Local energies for the spin-1/2 XXZ model on a graph of six sites and eleven bonds

The bonds ⟨ij⟩ are 1–2, 1–3, 1–4, 2–3, 2–4, 2–5, 3–4, 3–5, 4–5, 4–6, 5–6. H = Σ J [Δ SᵢᶻSⱼᶻ − SᵢˣSⱼˣ − SᵢʸSⱼʸ], in the sector whose total Sᶻ is N below its maximum. Enclose the lowest eigenvalue E₀ for
  (a) N = 3; J = 4; Δ = 4
  (b) N = 3; J = 4; Δ = 1

Bounds are rounded outwards (lower ones down, upper ones up). Percentages come from the rounded numbers as printed.

(a) No off-diagonal element is positive, so by Perron–Frobenius some ground state is nonnegative and has every symmetry. Up to the site permutation (2 3), and flipping all spins, the amplitudes (with their weights) are ψ₁ on ↓↓↓↑↑↑ (2), ψ₂ on ↓↓↑↓↑↑ (4), ψ₃ on ↓↓↑↑↓↑ (4), ψ₄ on ↓↓↑↑↑↓ (4), ψ₅ on ↓↑↑↓↓↑ (2), ψ₆ on ↓↑↑↓↑↓ (2), ψ₇ on ↓↑↑↑↓↓ (2). The weight w counts the configurations that share an amplitude. H is symmetric for the squared norm Σ wψ², and ⟨H⟩ = Σ wψ(Hψ)/Σ wψ². On the amplitudes, H acts as
  (Hψ)₁ = 4ψ₁ − 4ψ₂ − 4ψ₃ − 2ψ₇
  (Hψ)₂ = −2ψ₁ − 6ψ₂ − 2ψ₃ − 2ψ₄ − 2ψ₅ − 2ψ₇
  (Hψ)₃ = −2ψ₁ − 2ψ₂ − 14ψ₃ − 4ψ₄ − 2ψ₅ − 2ψ₆
  (Hψ)₄ = −2ψ₂ − 4ψ₃ − 14ψ₄ − 2ψ₅ − 2ψ₆ − 2ψ₇
  (Hψ)₅ = −4ψ₂ − 4ψ₃ − 4ψ₄ − 20ψ₅ − 2ψ₆ − 2ψ₇
  (Hψ)₆ = −4ψ₃ − 4ψ₄ − 2ψ₅ − 4ψ₆ − 2ψ₇
  (Hψ)₇ = −2ψ₁ − 4ψ₂ − 4ψ₄ − 2ψ₅ − 2ψ₆ − 12ψ₇
The row sums are −6, −16, −26, −26, −36, −16, −26, so E₀ ≥ −36 (Gershgorin).

For any positive ψ, the lowest level is a weighted average of the entry-by-entry ratios Hψ/ψ, as the overlap of ψ with that nonnegative ground state shows. So the least ratio is a lower bound (Barta), while ⟨H⟩ is an upper bound. ψ = (1, 2, 3, 3, 6, 2, 3) gives Hψ = (−22, −44, −76, −80, −162, −50, −74), with ratios of about −22, −22, −25.33, −26.67, −27, −25, −24.67. The least gives E₀ ≥ −27, and ⟨H⟩ = (−44 − 352 − 912 − 960 − 1944 − 200 − 444)/(2 + 16 + 36 + 36 + 72 + 8 + 18) = −1214/47 ≤ −25.8297.

ψ = (2, 4, 7, 8, 16, 5, 7) gives Hψ = (−50, −104, −184, −204, −420, −126, −178), with ratios of about −25, −26, −26.29, −25.5, −26.25, −25.2, −25.43. The least gives E₀ ≥ −184/7 ≥ −26.2858, and ⟨H⟩ = (−200 − 1664 − 5152 − 6528 − 13440 − 1260 − 2492)/(8 + 64 + 196 + 256 + 512 + 50 + 98) = −1921/74 ≤ −25.9594.

ψ = (11, 21, 37, 40, 85, 25, 35) gives Hψ = (−258, −542, −962, −1040, −2212, −648, −906), with ratios of about −23.45, −25.81, −26, −26, −26.02, −25.92, −25.89. The least gives E₀ ≥ −2212/85 ≥ −26.0236, and ⟨H⟩ = (−5676 − 45528 − 142376 − 166400 − 376040 − 32400 − 63420)/(242 + 1764 + 5476 + 6400 + 14450 + 1250 + 2450) ≤ −25.9690.

Hence −26.0236 ≤ E₀ ≤ −25.9690, a gap of 0.91% of the trial energy's depth below the best unsymmetrized configuration (at −20). Numerically (uncertified) E₀ ≈ −25.9710, so the lower bound has 96% of the slack.

(b) Now
  (Hψ)₁ = ψ₁ − 4ψ₂ − 4ψ₃ − 2ψ₇
  (Hψ)₂ = −2ψ₁ − 3ψ₂ − 2ψ₃ − 2ψ₄ − 2ψ₅ − 2ψ₇
  (Hψ)₃ = −2ψ₁ − 2ψ₂ − 5ψ₃ − 4ψ₄ − 2ψ₅ − 2ψ₆
  (Hψ)₄ = −2ψ₂ − 4ψ₃ − 5ψ₄ − 2ψ₅ − 2ψ₆ − 2ψ₇
  (Hψ)₅ = −4ψ₂ − 4ψ₃ − 4ψ₄ − 5ψ₅ − 2ψ₆ − 2ψ₇
  (Hψ)₆ = −4ψ₃ − 4ψ₄ − 2ψ₅ − ψ₆ − 2ψ₇
  (Hψ)₇ = −2ψ₁ − 4ψ₂ − 4ψ₄ − 2ψ₅ − 2ψ₆ − 3ψ₇
The row sums are −9, −13, −17, −17, −21, −13, −17, so E₀ ≥ −21.

ψ = (2, 3, 4, 4, 5, 4, 4) gives Hψ = (−34, −47, −64, −68, −85, −54, −62), with ratios of about −17, −15.67, −16, −17, −17, −13.5, −15.5. The least gives E₀ ≥ −17, and ⟨H⟩ = (−136 − 564 − 1024 − 1088 − 850 − 432 − 496)/(8 + 36 + 64 + 64 + 50 + 32 + 32) = −2295/143 ≤ −16.0489.

ψ = (8, 12, 15, 16, 20, 13, 15) gives Hψ = (−130, −184, −245, −260, −328, −207, −239), with ratios of about −16.25, −15.33, −16.33, −16.25, −16.4, −15.92, −15.93. The least gives E₀ ≥ −82/5 = −16.4, and ⟨H⟩ = (−2080 − 8832 − 14700 − 16640 − 13120 − 5382 − 7170)/(128 + 576 + 900 + 1024 + 800 + 338 + 450) ≤ −16.1110.

ψ = (28, 40, 54, 57, 72, 46, 52) gives Hψ = (−452, −646, −870, −921, −1160, −738, −836), with ratios of about −16.14, −16.15, −16.11, −16.16, −16.11, −16.04, −16.08. The least gives E₀ ≥ −307/19 ≥ −16.1579, and ⟨H⟩ = (−25312 − 103360 − 187920 − 209988 − 167040 − 67896 − 86944)/(1568 + 6400 + 11664 + 12996 + 10368 + 4232 + 5408) ≤ −16.1193.

Hence −16.1579 ≤ E₀ ≤ −16.1193, a gap of 0.35% of the trial energy's depth below the best unsymmetrized configuration (at −5). Numerically E₀ ≈ −16.1195, so the lower bound has over 99% of the slack.